Random springs in a harmonic plane of coupled ladders: the zero-point energy

Atoms of mass 1 on the infinite plane of coupled ladders (a square lattice whose horizontal bonds are, column by column, rungs and links) have one displacement x each. A site has 2 leg bonds, 1 rung bond and 1 link bond. A bond costs ½K(x_i − x_j)², with K = 4 (leg), 2 (rung) and 1 (link). Independently, with probability 1/2, each leg bond has its stiffness multiplied by 4.
Bound the quantum ground-state energy per atom, e, with ħ = 1.

Bounds and ranges, including those in percent, are rounded outwards (lower ends down, upper ends up). Gaps and other percentages come from the printed bounds.

Let ξ = 1 or 4 be the factor on a leg bond's stiffness, so that ξ_k = ⟨ξᵏ⟩ = 5/2, 17/2, 65/2, 257/2. With D the force-constant matrix in mass-weighted coordinates, e = ½ tr √D per atom. This is 1.57314 to 1.57321 if every ξ = 1, and 2.73912 to 2.73929 if every ξ = 4. It is jointly concave in the ξ's and, as a trace norm, jointly convex in their square roots. By Jensen's inequality, the uniform crystal with ξ = 5/2 gives e ≤ 2.2388, and that with ξ = 9/4 = ⟨√ξ⟩² gives e ≥ 2.1432. Raising one ξ lowers D^(−1/2), and with it the slope of e in any other, so e is also concave in the probability. Two pure domains thus give e ≥ 1/2 × 1.57314 + 1/2 × 2.73912 ≥ 2.1561.

At most μ₀ = 1 mode per atom can have ω > 0. The moments μ_k = tr Dᵏ per atom are sums over closed walks on the springs. Staying on one has the weight K(1/m_i + 1/m_j), and stepping to another at the same atom ±K/m. Using one leg bond j times brings a factor ξ_j:
μ₁ = 3 + 8ξ₁ = 23
μ₂ = 14 + 48ξ₁ + 64ξ₂ + 32ξ₁² = 878
μ₃ = 72 + 336ξ₁ + 576ξ₂ + 288ξ₁² + 512ξ₃ + 768ξ₁ξ₂ = 40568
μ₄ = 384 + 2304ξ₁ + 4736ξ₂ + 3328ξ₁² + 6144ξ₃ + 9216ξ₁ξ₂ + 4096ξ₄ + 8192ξ₁ξ₃ + 4608ξ₂² + 1024ξ₁²ξ₂ = 2041984

Now 2e sums ω over the modes, and μ_k sums ω²ᵏ. By Hölder's inequality, e ≤ ½√(μ₀μ₁) ≤ 2.3980 and e ≥ ½√(μ₁³/μ₂) ≥ 1.8612. Polynomials that are nonnegative for ω ≥ 0 and have no odd power beyond ω, summed over the modes, do better:
(ω − 3)²(ω − 7)²(ω² + 20ω + 121) = ω⁶ − 137ω⁴ + 9223ω² − 42000ω + 53361 ≥ 0, so 84000e ≤ 53361μ₀ + 9223μ₁ − 137μ₂ + μ₃, or e ≤ 2.2116.
ω(ω − 4)²(ω − 7)²(149ω³ + 3278ω² + 25589ω + 74536) = 149ω⁸ − 20154ω⁶ + 987029ω⁴ − 25852400ω² + 58436224ω ≥ 0, so 116872448e ≥ 25852400μ₁ − 987029μ₂ + 20154μ₃ − 149μ₄, or e ≥ 2.0650.

Such polynomials with n double roots need the moments up to μ_2n, and the best roots are Gauss nodes. The moments are exact, from an expansion in the fluctuations of ξ with the listed number of terms.
n | μ_2n/μ_(2n−1) | terms | e ≥ | e ≤ | gap/upper bound | seconds from n − 1 to n
2 | 50.3 | 48 | 2.0717 | 2.2115 | 6.3% | 0.002
3 | 54.6 | 214 | 2.1315 | 2.1876 | 2.6% | 0.002
4 | 57.0 | 892 | 2.1505 | 2.1795 | 1.3% | 0.004
5 | 58.5 | 3572 | 2.1599 | 2.1765 | 0.76% | 0.009
6 | 59.6 | 13984 | 2.1642 | 2.1748 | 0.49% | 0.03
8 | 61.0 | 205489 | 2.1684 | 2.1734 | 0.23% | 0.8
10 | 61.9 | 2921240 | 2.17020 | 2.17287 | 0.12% | 18
In all, 2.17020 ≤ e ≤ 2.17287.

The random mixture lies 0.6% to 0.8% above two pure domains. At other probabilities, with n = 9:
probability | μ₁ | μ₂ | e ≥ | e ≤ | excess over domains
0.1 | 13.4 | 290.48 | 1.6925 | 1.6961 | 0.1% to 0.4%
0.25 | 17 | 500 | 1.8734 | 1.8772 | 0.4% to 0.7%
0.75 | 29 | 1292 | 2.4578 | 2.4610 | 0.4% to 0.6%
0.9 | 32.6 | 1557.68 | 2.62657 | 2.62948 | 0.1% to 0.3%